The transverse-field Ising model on a polyhedron of 10 triangles and 2 pentagons, at Γ = 1.5

With Pauli matrices on 10 sites, H = C − Γ Σ Xᵢ and C = Σ J ZᵢZⱼ over 20 bonds:
J = 2 on 2–4, 3–4, 5–10, 8–9
J = 1 on 1–6, 2–3, 3–5, 4–5, 4–6, 5–6, 5–9, 6–9, 7–8, 7–9, 9–10
J = −1 on 1–2, 1–4, 4–9, 6–7, 8–10
Bound the lowest energy E₀.

Bounds are rounded outwards (lower ones down, upper ones up), and the values g(b) are rounded down before they are summed. Errors come from the printed bounds.

C is least, −14, in 4 configurations, such as {1,4,5,9} down, which frustrates 1–2, 2–3, 4–5, 5–9, 7–8. So −14 − 10×1.5 = −29 ≤ E₀ ≤ −15, the energy with every X = 1. Give each site half of its bonds' energy, of size at most ½Σ|J|. Xᵢ anticommutes with that, so E₀ ≥ −2×√(1.5² + 1.5²) − 4×√(1.5² + 2²) − √(1.5² + 2.5²) − √(1.5² + 3²) − √(1.5² + 3.5²) − √(1.5² + 4²) ≥ −28.593. That ignores frustration. Sharing out only 0.45C, and bounding the rest by C's minimum, E₀ ≥ −0.55×14 − 2×√(1.5² + 0.675²) − 4×√(1.5² + 0.9²) − √(1.5² + 1.125²) − √(1.5² + 1.35²) − √(1.5² + 1.575²) − √(1.5² + 1.8²) ≥ −26.399.

No off-diagonal element is positive, so E₀ ≥ min Hψ/ψ over configurations, for any ψ > 0 (Barta). Take ψ = r^(C/2) with r = 0.791. If flipping site i raises C by 2bᵢ, then Hψ/ψ = Σ g(bᵢ) with g(b) = −b/2 − 1.5×0.791ᵇ, which is at least −4.23 at b = 8, −3.791 at 7, −3.368 at 6, −2.965 at 5, −2.588 at 4, −2.243 at 3, −1.939 at 2, −1.687 at 1, −1.5 at 0, −1.397 at −1, −1.398 at −2, −1.531 at −3, −1.832 at −4, −2.345 at −5, −3.124 at −6, −4.243 at −7, −5.788 at −8. The worst configuration at each value of C:
C | configurations | down spins of the worst | Hψ/ψ
−14 | 4 | {1,4,5,9} | g(6) + 2g(5) + g(4) + 3g(2) + 2g(1) + g(0) ≥ −22.577
−12 | 6 | {1,4,5,7,9} | g(6) + 2g(4) + 2g(3) + 2g(2) + g(1) + g(0) + g(−1) ≥ −21.492
−10 | 30 | {1,4,9} | g(8) + g(7) + g(3) + g(2) + 2g(1) + 3g(0) + g(−2) ≥ −21.475
−8 | 66 | {1,4,7,9} | g(8) + g(5) + g(4) + 2g(1) + 3g(0) + g(−1) + g(−2) ≥ −20.452
−6 | 110 | {1…5,9} | 2g(5) + g(4) + g(3) + g(2) + g(1) + g(0) + 2g(−2) + g(−4) ≥ −20.515
−4 | 118 | {1,2,4,5} | 2g(4) + 2g(3) + g(2) + 2g(0) + g(−1) + g(−2) + g(−5) ≥ −19.741
−2 | 114 | {1,5,9} | 2g(4) + 2g(3) + g(2) + g(1) + g(−1) + g(−2) + g(−4) + g(−6) ≥ −21.039
0 | 152 | {1,5,7,9} | 3g(4) + 2g(1) + 2g(−1) + g(−2) + g(−4) + g(−6) ≥ −20.286
2 | 128 | {1,5,8,9} | g(4) + 2g(3) + g(2) + 2g(−1) + 2g(−2) + g(−4) + g(−6) ≥ −19.559
4 | 98 | {1,4} | g(6) + 2g(1) + 2g(0) + g(−1) + 2g(−2) + g(−4) + g(−7) ≥ −20.01
6 | 82 | {1,9} | g(5) + g(2) + 2g(1) + g(0) + g(−1) + 3g(−4) + g(−8) ≥ −22.459
8 | 50 | {1,7,9} | g(4) + g(3) + g(0) + 3g(−1) + 3g(−4) + g(−8) ≥ −21.806
10 | 30 | {1,8,9} | g(3) + 2g(1) + g(−1) + 2g(−2) + 3g(−4) + g(−8) ≥ −21.094
12 | 18 | {2…6} | g(2) + g(0) + 2g(−1) + g(−2) + 2g(−3) + 2g(−4) + g(−8) ≥ −20.145
14 | 14 | {1,7,8} | g(1) + g(0) + 2g(−1) + g(−3) + 3g(−4) + 2g(−6) ≥ −19.256
16 | 4 | {1,7,8,9} | 3g(−1) + g(−2) + g(−3) + 4g(−4) + g(−8) ≥ −20.236
So Barta's bound is E₀ ≥ −22.577.

The eigenvector certifies −19.77009 ≤ E₀ ≤ −19.77008. It has mean X ≈ 0.68, and weight ≈ 0.30 on the 4 minima of C. Optimized Barta and Rayleigh bounds, with sizes counted after symmetry, and errors from that upper end relative to the 4.77008 that it gains below −15:
  log ψ ∝ C (1 parameter): −22.558 (58%) and −19.277 (10%)
  a weight per bond (20 parameters, 0.1 s): −20.843 (22%) and −19.552 (4.6%)
  + ZᵢZⱼ at distance 2 (38 parameters, 0.2 s): −20.278 (11%) and −19.731 (0.82%)
  + all ZᵢZⱼ (45 parameters, 0.2 s): −20.193 (8.9%) and −19.738 (0.67%)
  + any function of each bᵢ (69 parameters, 1 s): −19.947 (3.7%) and −19.758 (0.25%)
Minimizing ⟨H⟩ subject only to ⟨O†O⟩ ≥ 0 needs no enumeration. It gives −20.418 (14%; 145 moments) with O spanned by 1 and single Paulis and −20.418 (14%; 411 moments, 0.1 s) with bond ZZ too.

The two simple lower bounds at other fields, each retuned, with wC shared out among the sites and the rest bounded by C's minimum:
Γ | w | anticommutation ≥ | r | Barta ≥ | E₀ ≤
0.25 | 0.05 | −16.10 | 0.604 | −14.92 | −14.37
1 | 0.3 | −22.27 | 0.744 | −19.09 | −16.89
3 | 0.85 | −38.79 | 0.8662 | −34.84 | −32.41
10 | 1 | −103.13 | 0.9525 | −101.68 | −100.77